Inner projections for two electrons on a sphere

Two electrons on the surface of a sphere in ℝ³ have H = −½(∇₁² + ∇₂²) + V, with V = 3/r along the chord r, for unit radius. For a radius of 3 bohr the energy is E/9 hartree. E is the third level of symmetry ³P°, whose states are functions of r times z₁ − z₂.

Bounds are rounded outwards (lower ones down, upper ones up). Gaps come from the printed numbers.

Write the state as f(r) times the free state with orbital momenta 0 and 1. On f, H = 1 + K + V, and means ⟨…⟩ have the weight r³ on [0, 2]. Here Krᵏ = ¼k(k + 4) rᵏ − k(k + 2) rᵏ⁻², so Kr = −3/r + (5/4)r, Kr² = −8 + 3r², Kr³ = −15r + (21/4)r³ and Kr⁴ = −24r² + 8r⁴. Its levels are 0, 3, 8, 15, 24, … ⟨Krᵏ⟩ = 0 and ⟨r⟩ = 8/5 give ⟨r⁻¹⟩ = 2/3, ⟨r²⟩ = 8/3, ⟨r³⟩ = 32/7, ⟨r⁴⟩ = 8, ⟨r⁵⟩ = 128/9, ⟨r⁶⟩ = 128/5, ⟨r⁷⟩ = 512/11, ⟨r⁸⟩ = 256/3 and ⟨r⁹⟩ = 2048/13.

Schwarz's inequality gives V ≥ |g⟩⟨g|/⟨g²/V⟩ for any g. Choosing g = (K − ε)f makes this weaker repulsion solvable: it lifts as many of K's levels above ε as the quadratic form G = ⟨fg⟩ + ⟨g²/V⟩ has negative directions. Try f = 1 − r² + (5/24)r⁴, with Kf = 8 − 8r² + (5/3)r⁴ and 1/V = r/3:
⟨f²⟩ = ⟨1 − 2r² + (17/12)r⁴ − (5/12)r⁶ + (25/576)r⁸⟩ = 1 − 16/3 + 34/3 − 32/3 + 100/27 = 1/27
⟨rf²⟩ = ⟨r − 2r³ + (17/12)r⁵ − (5/12)r⁷ + (25/576)r⁹⟩ = 8/5 − 64/7 + 544/27 − 640/33 + 800/117 = 6616/135135.
So G = (6616/405405)(ε − 8)² − (1/27)(ε − 8), negative from 8.000 to 10.269. Hence E − 1 ≥ 10.269.

At ε = 10.908, one of three levels must be lifted:
f = 1 + 0.2738r + 0.5625r² − 2.286r³ + 0.9405r⁴
g = −0.8214/r − 15.408 + 31.6456396r − 27.02025r² + 12.934188r³ − 2.734974r⁴
⟨fg⟩ ≈ −0.2846112
⟨g²/V⟩ ≈ 0.2845890.
G ≈ −0.0000222 < 0, so E − 1 ≥ 10.908. Bazley's projection on 3, 4, 8, 16 and 32 of K's eigenfunctions gives 10.605, 10.821, 10.9040, 10.9125 and 10.91358.

Building f from the first n of 1, r, r², …, with Rayleigh–Ritz in the same, encloses E − 1. Gaps are relative to V's shift of this level, about 2.91.
n | lower | upper | gap | time
6 | 10.91373768 | 10.91373805 | 1.3×10⁻⁵% | 20 ms
8 | 10.91373801543 | 10.91373801546 | 1.0×10⁻⁹% | 30 ms
So 11.91373801543 ≤ E ≤ 11.91373801546.